CO₃²⁹⁺ as a rhombus, lowest π state: a lower bound from the local energy of a combination of Slater functions

An electron moves around these fixed nuclei, with positions (x, y, z) in bohr:
  1: charge 6 at (1.02, 0, 0)
  2: charge 8 at (−0.72, 0, 0)
  3: charge 8 at (0.15, 0.5, 0)
  4: charge 8 at (0.15, −0.5, 0)
E is the lowest level that is odd in z. In atomic units, without the constant repulsion between the nuclei, H = −∇²/2 + V, where V is the sum over the nuclei of −(charge)/(distance from the nucleus). The lowest such state is χ = z times a positive function, as it has no nodes beyond those that its symmetry forces. Since ∇²χ = 0, ∇²(χf) = χΔf, where Δf = ∇²f + 2∇χ·∇f/χ.
A variational calculation with many Gaussians gives E ≈ −30.91 (computed). The task is to prove a lower bound without a basis set.

Terms that are alike share a coefficient, and are written as sums:
  Σ is over all the nuclei
  Σ_A is over nucleus 1
  Σ_B is over nucleus 2
  Σ_C is over nuclei 3 and 4
  Σ_K is over the pairs (1, 3) and (1, 4), 1.0 apart
  Σ_L is over the pairs (2, 3) and (2, 4), 1.0 apart
  Σ_M is over the pair (3, 4), 1.0 apart
Inside a sum, a is the electron's distance from the first nucleus and b from the second. So |∇a| = 1 and Δa = 4/a, and c = ∇a·∇b is the cosine of the angle between the directions to the two nuclei. Also r² = x² + y² + z².

For a positive function P, which may have cusps but no kink across a surface, the local energy of φ = χP is
  W = Hφ/φ = V − ΔP/(2P).
For any state ψ of this symmetry, integration by parts gives ⟨ψ|H − W|ψ⟩ = ∫|∇ψ − ψ∇φ/φ|²/2 ≥ 0, so E ≥ inf W (Barta's inequality). If P is a linear combination of fixed functions, W ≥ a given bound is one linear constraint on the coefficients for each point, so the best bound comes from linear programs, and needs no integrals. Only a few constraints are active. Adding a multiple of f to P changes W at the rate ((V − W)f − Δf/2)/P. The sum of these rates, weighted by the active constraints' Lagrange multipliers, is the rate at which the best bound starts to change, so it gives the coefficient's sign. The exception is an f that outgrows P far away, as a negative coefficient would then make P negative. Limits are for ε → 0⁺. Where W diverges, the constraint is that its leading coefficient is not negative, and the rates are those of that coefficient. The rates use the printed coefficients. Multipliers and optimized values are only computed. The multipliers add up to 1, apart from those where W diverges, and negligible ones are left out. “Proved” means that P > 0 and W ≥ the bound were verified for all configurations by interval arithmetic on boxes, with 1/r as a coordinate far away, and with each pole bounded through its coefficient. Proved bounds are rounded down, and the gaps and their percentages come from the bounds and E as printed.

Far away, W tends to −k²/2 if P falls off as exp(−kr), so the bound can only approach E if k ≤ √(−2E) ≈ 7.86. Start with equal orbitals on all the nuclei, P = Σ(exp(−7.1a)). At a nucleus, W has a pole with coefficient 14.2/P minus the charge. For one nucleus of each kind:
  nucleus 1: P ≈ 1.002, coefficient 8.172
  nucleus 2: P ≈ 1.002, coefficient 6.172
  nucleus 3: P ≈ 1.002, coefficient 6.172
No pole is negative, and E ≥ −47.5 is proved, which leaves a gap of 17 to the computed E. W is lowest at (−0.12, 0, 0), 0.57 from nuclei 3 and 4, which is constraint (1).

Each new term comes from a scan of simple ones, with exponents and constants sized from the variational calculation. Every candidate in turn is added, with all the coefficients roughly optimized, and is set aside if that fails or makes them very large. One of the rest is picked by how close its bound comes to the computed E, with a penalty for a long formula. The other candidates shown are sampled afterwards, favouring those that gain, but leaving out any that beat it or nearly tie. Pairs of the candidates shown are tried too, though some may be skipped. A pair is kept only if it looks clearly better than those tried that include the term picked and have no tiny coefficient. The search also tries dropping a term that it added earlier. These tries are reported only when they are adopted.

Round 1. About 100 candidates are tried for a term βf, including these:
  f = Σ_A(a exp(−10a)), Δf = Σ_A((4/a − 60 + 100a) exp(−10a)).
  f = Σ_B(exp(−7.1a)/(2 + a)), Δf = Σ_B((−28.4/(a(2 + a)) + 50.41/(2 + a) − 4/(a(2 + a)²) + 14.2/(2 + a)² + 2/(2 + a)³) exp(−7.1a)).
  f = exp(−7.1√(0.5 + r²)), Δf = (50.41r²/(0.5 + r²) + 7.1r²/((0.5 + r²)√(0.5 + r²)) − 35.5/√(0.5 + r²)) exp(−7.1√(0.5 + r²)).
  f = Σ_B(a exp(−7.1a)), Δf = Σ_B((4/a − 42.6 + 50.41a) exp(−7.1a)). It outgrows P far away, so β ≥ 0.
  f = y² exp(−10√(0.2 + r²)), Δf = (2 + 100r²y²/(0.2 + r²) + 10r²y²/((0.2 + r²)√(0.2 + r²)) − 90y²/√(0.2 + r²)) exp(−10√(0.2 + r²)).
  f = Σ_B(exp(−7.1a)), Δf = Σ_B((50.41 − 28.4/a) exp(−7.1a)).
With all the coefficients optimized again:
  f | rate at (1) | best β | bound
  Σ_A(a exp(−10a)) | −0.0063 | no gain (meaning under about 1% of what is left to gain)
  Σ_B(exp(−7.1a)/(2 + a)) | −0.27 | −1.7 | −47.0
  exp(−7.1√(0.5 + r²)) | 3.0 | 120 | −38.6
  Σ_B(a exp(−7.1a)) | 0.92 | 2.3 | −46.7
  y² exp(−10√(0.2 + r²)) | −0.20 | −9.9 | −45.8
  Σ_B(exp(−7.1a)) | −0.25 | no gain
Keep exp(−7.1√(0.5 + r²)), so that P = Σ(exp(−7.1a)) + β exp(−7.1√(0.5 + r²)).
With β = 100, E ≥ −38.7 is proved, which leaves a gap of 7.8.

Round 2. About 100 candidates are tried for a term γf, including these:
  f = Σ_A(a exp(−20a)), Δf = Σ_A((4/a − 120 + 400a) exp(−20a)).
  f = Σ_K(exp(−5a − 5b)), Δf = Σ_K((−20/a − 20/b + 50 + 50c) exp(−5a − 5b)).
  f = Σ_L(b exp(−7.1a)), Δf = Σ_L((4/b − 28.4b/a + 50.41b − 14.2c) exp(−7.1a)). It outgrows P far away, so γ ≥ 0.
  f = Σ_B(a² exp(−7.1a)), Δf = Σ_B((10 − 56.8a + 50.41a²) exp(−7.1a)). It outgrows P far away, so γ ≥ 0.
  f = Σ_M(ab exp(−3.55a − 3.55b)), Δf = Σ_M((4a/b + 4b/a − 7.1a(3 + c) − 7.1b(3 + c) + 2c + 25.205ab(1 + c)) exp(−3.55a − 3.55b)). It outgrows P far away, so γ ≥ 0.
  f = Σ_M((a − b)² exp(−3.55a − 3.55b)), Δf = Σ_M((8(a − b)/a − 14.2(a − b)²/a − 8(a − b)/b − 14.2(a − b)²/b + 4(1 − c) + 25.205(1 + c)(a − b)²) exp(−3.55a − 3.55b)).
With all the coefficients optimized again:
  f | best γ | bound
  Σ_A(a exp(−20a)) | −16 | −38.5
  Σ_K(exp(−5a − 5b)) | 1.9 | −35.9
  Σ_L(b exp(−7.1a)) | no gain
  Σ_B(a² exp(−7.1a)) | no gain
  Σ_M(ab exp(−3.55a − 3.55b)) | 17 | −36.9
  Σ_M((a − b)² exp(−3.55a − 3.55b)) | no gain
Keep Σ_K(exp(−5a − 5b)), so that P = Σ(exp(−7.1a)) + β exp(−7.1√(0.5 + r²)) + γ Σ_K(exp(−5a − 5b)).
With γ = 2 and β = 60, E ≥ −36 is proved, which leaves a gap of 5.1.
At the optimum, the active constraints are:
  (1) (−0.468, 0.301, 0), 0.39 from nucleus 2: multiplier 0.996
  (2) (0.57, 0.22, 0.14), 0.52 from nuclei 1 and 3: multiplier 0.004

Round 3. So far k = 7.1. Try other values in P = Σ(exp(−ka)) + β exp(−k√(0.5 + r²)) + γ Σ_K(exp(−5a − 5b)), optimizing the coefficients for each:
  k = 5.6: −36.228
  k = 6.2: −35.742
  k = 6.8: −35.736
  k = 7.1: −35.918
  k = 7.3: −36.109
  k = 7.8: −37.513
Keep k = 6.8, so that P = Σ(exp(−6.8a)) + β exp(−6.8√(0.5 + r²)) + γ Σ_K(exp(−5a − 5b)).
With γ = 2 and β = 50, E ≥ −35.8 is proved, which leaves a gap of 4.9.
At the optimum, the active constraints are:
  (1) (−0.44, 0.26, 0), 0.38 from nucleus 2: multiplier 0.994
  (2) (0.54, 0, 0), 0.48 from nucleus 1: multiplier 0.006

Round 4. About 100 candidates are tried for a term δf, including these:
  f = Σ_L(a² exp(−6.8b)), Δf = Σ_L((10 − 27.2a²/b + 46.24a² − 27.2ac) exp(−6.8b)). It outgrows P far away, so δ ≥ 0.
  f = exp(−6.8√(0.2 + r²)), Δf = (46.24r²/(0.2 + r²) + 6.8r²/((0.2 + r²)√(0.2 + r²)) − 34/√(0.2 + r²)) exp(−6.8√(0.2 + r²)).
  f = Σ_K(exp(−1.36a − 5.44b)), Δf = Σ_K((−5.44/a − 21.76/b + 1.8496(17 + 8c)) exp(−1.36a − 5.44b)).
  f = Σ_B(a³ exp(−6.8a)), Δf = Σ_B((18a − 68a² + 46.24a³) exp(−6.8a)). It outgrows P far away, so δ ≥ 0.
  f = z² exp(−6.8√(0.2 + r²))/(0.2 + r²), Δf = (6/(0.2 + r²) − 61.2z²/((0.2 + r²)√(0.2 + r²)) − 18z²/(0.2 + r²)² + 46.24r²z²/(0.2 + r²)² + 34r²z²/((0.2 + r²)²√(0.2 + r²)) + 8r²z²/(0.2 + r²)³) exp(−6.8√(0.2 + r²)).
  f = Σ_K(b² exp(−6.8a)), Δf = Σ_K((10 − 27.2b²/a + 46.24b² − 27.2bc) exp(−6.8a)). It outgrows P far away, so δ ≥ 0.
  f = Σ_L((a + b)² exp(−3.4a − 3.4b)), Δf = Σ_L((8(a + b)/a − 13.6(a + b)²/a + 8(a + b)/b − 13.6(a + b)²/b + 4(1 + c) − 27.2(1 + c)(a + b) + 23.12(1 + c)(a + b)²) exp(−3.4a − 3.4b)). It outgrows P far away, so δ ≥ 0.
With all the coefficients optimized again:
  f | rates at (1), (2) | weighted sum | best δ | bound
  Σ_L(a² exp(−6.8b)) | −0.74, −1.4 | −0.74 | no gain
  exp(−6.8√(0.2 + r²)) | −0.045, −0.027 | −0.045 | −2.7 | −35.6
  Σ_K(exp(−1.36a − 5.44b)) | −0.31, 0.56 | −0.30 | −0.73 | −35.6
  Σ_B(a³ exp(−6.8a)) | −0.11, −0.019 | −0.11 | no gain
  z² exp(−6.8√(0.2 + r²))/(0.2 + r²) | −0.29, −0.26 | −0.29 | −11 | −33.8
  Σ_K(b² exp(−6.8a)) | −0.0047, −4.5 | −0.032 | no gain
  Σ_L((a + b)² exp(−3.4a − 3.4b)) | 0.37, −0.30 | 0.37 | 0.76 | −35.6
Keep z² exp(−6.8√(0.2 + r²))/(0.2 + r²), so that P = Σ(exp(−6.8a)) + β exp(−6.8√(0.5 + r²)) + γ Σ_K(exp(−5a − 5b)) + δz² exp(−6.8√(0.2 + r²))/(0.2 + r²).
With δ = −11, γ = 6 and β = 66, E ≥ −33.9 is proved, which leaves a gap of 3.0.
At the optimum, the active constraints are:
  (1) (−0.52, 0.31, 0), 0.37 from nucleus 2: multiplier 0.7
  (2) (0.66, 0.04, 0.46), 0.59 from nucleus 1: multiplier 0.17
  (3) (0.02, 0, 0.42), 0.67 from nuclei 3 and 4: multiplier 0.13

Round 5. About 100 candidates are tried for a term ηf, including these:
  f = Σ_C(exp(−6.8a)/(2 + a)), Δf = Σ_C((−27.2/(a(2 + a)) + 46.24/(2 + a) − 4/(a(2 + a)²) + 13.6/(2 + a)² + 2/(2 + a)³) exp(−6.8a)).
  f = x² exp(−6.8√(0.5 + r²))/(0.5 + r²), Δf = (2/(0.5 + r²) − 61.2x²/((0.5 + r²)√(0.5 + r²)) − 18x²/(0.5 + r²)² + 46.24r²x²/(0.5 + r²)² + 34r²x²/((0.5 + r²)²√(0.5 + r²)) + 8r²x²/(0.5 + r²)³) exp(−6.8√(0.5 + r²)).
  f = Σ_B(a² exp(−10a)), Δf = Σ_B((10 − 80a + 100a²) exp(−10a)).
  f = Σ_K((a − b) exp(−6.8a)), Δf = Σ_K((4/a − 27.2(a − b)/a − 4/b + 13.6(c − 1) + 46.24(a − b)) exp(−6.8a)).
  f = Σ_B(a² exp(−6.8a)), Δf = Σ_B((10 − 54.4a + 46.24a²) exp(−6.8a)). It outgrows P far away, so η ≥ 0.
  f = Σ_C(exp(−6.8a)/(0.5 + a)), Δf = Σ_C((−27.2/(a(0.5 + a)) + 46.24/(0.5 + a) − 4/(a(0.5 + a)²) + 13.6/(0.5 + a)² + 2/(0.5 + a)³) exp(−6.8a)).
With all the coefficients optimized again:
  f | rates at (1), (2), (3) | weighted sum | best η | bound
  Σ_C(exp(−6.8a)/(2 + a)) | −0.28, −0.28, −0.40 | −0.30 | −0.38 | −33.73
  x² exp(−6.8√(0.5 + r²))/(0.5 + r²) | 0.025, 0.033, −0.028 | 0.019 | 26 | −33.38
  Σ_B(a² exp(−10a)) | 0.18, −0.00035, −0.011 | 0.12 | 4.6 | −33.70
  Σ_K((a − b) exp(−6.8a)) | −0.0034, 2.8, −0.0099 | 0.47 | no gain
  Σ_B(a² exp(−6.8a)) | 0.17, −0.011, −0.037 | 0.11 | no gain
  Σ_C(exp(−6.8a)/(0.5 + a)) | −0.70, −0.73, −1.1 | −0.76 | −0.11 | −33.76
Keep x² exp(−6.8√(0.5 + r²))/(0.5 + r²), so that P = Σ(exp(−6.8a)) + β exp(−6.8√(0.5 + r²)) + γ Σ_K(exp(−5a − 5b)) + δz² exp(−6.8√(0.2 + r²))/(0.2 + r²) + ηx² exp(−6.8√(0.5 + r²))/(0.5 + r²).
With η = 30, δ = −7, γ = 5 and β = 52, E ≥ −33.5 is proved, which leaves a gap of 2.6.

So far, P = Σ(exp(−6.8a)) + 52 exp(−6.8√(0.5 + r²)) + 5 Σ_K(exp(−5a − 5b)) − 7z² exp(−6.8√(0.2 + r²))/(0.2 + r²) + 30x² exp(−6.8√(0.5 + r²))/(0.5 + r²)
gives E ≥ −33.5. The gap is 8.4% of the binding energy, −E.

The search went further. Those steps are left out, as each gained little or was not proved, but they did lead to a better bound. The best one proved is E ≥ −33.1, which leaves a gap of 2.2, and comes from
  P = Σ(exp(−6.8a)) + 44.4 exp(−6.8√(0.5 + r²)) + 5 Σ_K(exp(−5a − 5b)) − 5z² exp(−6.8√(0.2 + r²))/(0.2 + r²) + 41x² exp(−6.8√(0.5 + r²))/(0.5 + r²) + 0.39 Σ_L((b² − a²) exp(−10b)).